Nine impenetrable particles of unequal masses

Point particles of masses 2, 6, 6, 6, 2, 3, 6, 6 and 3 keep that order in a hard box of length 1. H = −Σ(1/mᵢ)∂ᵢ², and ψ vanishes at every contact, so this is a billiard in a 9-simplex. Bound its ground energy E, in units of π².

Bounds are rounded outwards (lower ones down, upper ones up). Percentages come from the printed bounds.

Equal masses m are free fermions with E = 285/m, and adding mass lowers E, so 95/2 ≤ E ≤ 285/2.

Let s₀, …, s₉ be the gaps. Their product φ is positive, and its local energy Hφ/φ, whose minimum is a lower bound (Barta), is 1/(s₀s₁) + 1/(3s₁s₂) + 1/(3s₂s₃) + 1/(3s₃s₄) + 1/(s₄s₅) + 2/(3s₅s₆) + 1/(3s₆s₇) + 1/(3s₇s₈) + 2/(3s₈s₉). Apply AM–GM with the weights (8, 3, 4, 3, 6, 5, 4, 3, 7)/43. The resulting monomial is least at s = (8, 11, 7, 7, 9, 11, 9, 7, 10, 7)/86, so π²E ≥ 8×43³/(7²⁸·8⁸·9¹⁸·10¹⁰·11²²·12⁶·15⁵·16⁸·18⁹·21⁷·24⁸)^(1/43), or E ≥ 47.85.

Dropping the kinetic energy of every (k + 1)-th particle turns it into a wall that may stand anywhere. A block between walls costs e/length², and by Hölder the blocks together cost at least (Σ∛e)³. Unequal blocks are triangles and tetrahedra, certified by finite elements. Their e and all cube roots are rounded down.

k | frozen particles | blocks' masses and e | cost
1 | 1, 3, 5, 7, 9 | (6) 1/6; (6) 1/6; (3) 1/3; (6) 1/6 | (0.550 + 0.550 + 0.693 + 0.550)³ ≥ 12.86
1 | 2, 4, 6, 8 | (2) 1/2; (6) 1/6; (2) 1/2; (6) 1/6; (3) 1/3 | (0.793 + 0.550 + 0.793 + 0.550 + 0.693)³ ≥ 38.58
2 | 1, 4, 7 | (6, 6) 5/6; (2, 3) 2.062; (6, 3) 1.214 | (0.941 + 1.272 + 1.066)³ ≥ 35.25
2 | 2, 5, 8 | (2) 1/2; (6, 6) 5/6; (3, 6) 1.214; (3) 1/3 | (0.793 + 0.941 + 1.066 + 0.693)³ ≥ 42.61
2 | 3, 6, 9 | (2, 6) 1.555; (6, 2) 1.555; (6, 6) 5/6 | (1.158 + 1.158 + 0.941)³ ≥ 34.55
3 | 1, 5, 9 | (6, 6, 6) 7/3; (3, 6, 6) 3.054 | (1.326 + 1.450)³ ≥ 21.39
3 | 2, 6 | (2) 1/2; (6, 6, 2) 3.665; (6, 6, 3) 3.054 | (0.793 + 1.541 + 1.450)³ ≥ 54.18
3 | 3, 7 | (2, 6) 1.555; (6, 2, 3) 4.358; (6, 3) 1.214 | (1.158 + 1.633 + 1.066)³ ≥ 57.37
3 | 4, 8 | (2, 6, 6) 3.665; (2, 3, 6) 4.415; (3) 1/3 | (1.541 + 1.640 + 0.693)³ ≥ 58.14

Each particle moves in k of its k + 1 rows, so E ≥ 12.86 + 38.58 ≥ 51.44, E ≥ (35.25 + 42.61 + 34.55)/2 ≥ 56.20 and E ≥ (21.39 + 54.18 + 57.37 + 58.14)/3 ≥ 63.69. From above, try Πsᵃ, with a power a for each gap.

gap | adjacent Σ1/m | a | Σ(1/m)/(2a − 1) | mean s
s₀ | 1/2 | 3/2 | 1/4 | 4/38.5 = 0.104
s₁ | 1/2 + 1/6 = 2/3 | 3/2 | 1/3 | 4/38.5 = 0.104
s₂ | 1/6 + 1/6 = 1/3 | 5/4 | 2/9 | 3.5/38.5 = 0.091
s₃ | 1/6 + 1/6 = 1/3 | 5/4 | 2/9 | 3.5/38.5 = 0.091
s₄ | 1/6 + 1/2 = 2/3 | 3/2 | 1/3 | 4/38.5 = 0.104
s₅ | 1/2 + 1/3 = 5/6 | 7/4 | 1/3 | 4.5/38.5 = 0.117
s₆ | 1/3 + 1/6 = 1/2 | 3/2 | 1/4 | 4/38.5 = 0.104
s₇ | 1/6 + 1/6 = 1/3 | 5/4 | 2/9 | 3.5/38.5 = 0.091
s₈ | 1/6 + 1/3 = 1/2 | 3/2 | 1/4 | 4/38.5 = 0.104
s₉ | 1/3 | 5/4 | 2/9 | 3.5/38.5 = 0.091

With Σ(2a + 1) = 38.5 and the fourth column's sum, Dirichlet's integral gives π²E ≤ 37.5×36.5×(95/36)/4. A polynomial factor improves on it:

degree | terms | E ≤ | excess over 63.69 | time
0 | 1 | 91.50 | 44% | 8 ms
1 | 10 | 90.94 | 43% | 10 ms
2 | 55 | 83.45 | 31% | 10 ms
3 | 220 | 81.84 | 28% | 80 ms

So 63.69 ≤ E ≤ 81.84, where the lower bound is that of k = 3. The last trial state has the mean gaps (0.100, 0.109, 0.089, 0.090, 0.112, 0.121, 0.103, 0.089, 0.100, 0.087).